Diffusion coefficient of a lattice gas whose particles have two internal states

Each site of an infinite chain is empty (0) or holds one particle, in state X or Y. Strings of adjacent sites change at these rates:
X0 ⇌ 0X: 2 both ways
Y0 ⇌ 0Y: 1 both ways
X ⇌ Y: 1/4 forward, 1/8 back
In equilibrium the sites are independent, and 0, X, Y have probabilities 1/4, 1/4, 1/2. Particles are conserved, so there is no gap: if nothing else is conserved, hydrodynamics predicts that a wave of small wave number k relaxes at the rate Dk². Bound the Green–Kubo coefficient D.

Bounds are rounded outwards (lower ones down, upper ones up). Percentages come from the printed bounds, and the one after “at least” is rounded down.

The density is 3/4, and the particle number's variance per site is χ = 3/16. By the Varadhan–Spohn formula, Dχ is the infimum of ΣPc(d + δG)². The sum is over the forward moves, of probability P, rate c and particle displacement d, and δG is the change in any weighted count G of local patterns. G = 0 gives Dχ ≤ (1/16)(2) + (1/8) = 1/4, so D ≤ 4/3.

Upper bounds. Let N count a pattern, with * for any site. Scaling one count optimally removes b²/A, where b = ΣPc·d·δG and A = ΣPc·δG². For G = N(XY) − N(YX), the flux Pc splits by (d, δG), apart from (0, 0), as (0, −1): 3/256, (0, 1): 3/256, (1, −2): 1/128, (1, −1): 3/64, (1, 0): 13/128, (1, 1): 1/16, (1, 2): 1/32. The distinct gains from a pattern of up to 3 sites that contains no 0, alone or less its mirror image:
G | b | A | D ≤
N(XY) | 1/32 | 1/8 | 1.292
N(XXY) | 1/128 | 39/1024 | 1.325
N(XYY) | 1/64 | 17/256 | 1.314
N(XY) − N(YX) | 1/16 | 37/128 | 1.262
N(XXY) − N(YXX) | 1/64 | 129/2048 | 1.313
N(XYY) − N(YYX) | 1/32 | 69/512 | 1.295
Together, N(XY) − N(YX) and N(X*Y) − N(Y*X) have A = [[37,−14], [−14,31]]/128 and b = (1/16, 0). The weights −A⁻¹b = (−248/951, −112/951) remove b·A⁻¹b, and give D ≤ 1.247.

Lower bounds. Take other reversible rates a, of either sign, on the same moves, such that forward minus backward rates in a window equal h(window less its last site) − h(window less its first). Then ΣPa·δG = 0 for every G, and Cauchy–Schwarz gives Dχ ≥ (ΣPad)²/Σ(Pa²/c).
With each rule padded to 2 sites (an odd extra site goes on the right), take a = 1 for X0→0X, 1 for Y0→0Y, and otherwise 0. Then h = [X] + [Y], where brackets test a pattern. So Dχ ≥ (3/16)²/(5/32), and D ≥ 6/5.
With each rule padded to 3 sites (an odd extra site goes on the right), take a = 29 for X00→0X0, 29 for X0X→0XX, 29 for X0Y→0XY, 26 for Y00→0Y0, 26 for Y0X→0YX, 26 for Y0Y→0YY, 2 for 0XX→0YX, 2 for 0XY→0YY, −2 for XX0→XY0, −2 for YX0→YY0, and otherwise 0. Then h = 29[X*] − 2[XX] − 2[XY] + 26[Y*] + [YX] + [YY]. So Dχ ≥ (81/16)²/(3593/32), and D ≥ 1.217.

Optimizing over all patterns, or all such rates, within a window:
sites | independent choices of a | D ≥ | D ≤ | seconds
2 | 1 | 1.200 | 1.262 | <0.01
3 | 3 | 1.217 | 1.245 | 0.01
4 | 10 | 1.221 | 1.2395 | 0.07
5 | 28 | 1.2281 | 1.2376 | 0.7
6 | 87 | 1.2304 | – | 0.7

So 1.2304 ≤ D ≤ 1.2376, a width of 0.58% of the upper bound. The uncorrelated estimate G = 0 is too high by at least 7.7%. With the same rates at other densities (a on 5 sites, G on 4):
density | bound from G = 0 | D ≥ | D ≤
1/4 | 1.334 | 1.260 | 1.283
1/2 | 1.334 | 1.238 | 1.256
9/10 | 1.334 | 1.224 | 1.234
27/28 | 1.334 | 1.222 | 1.232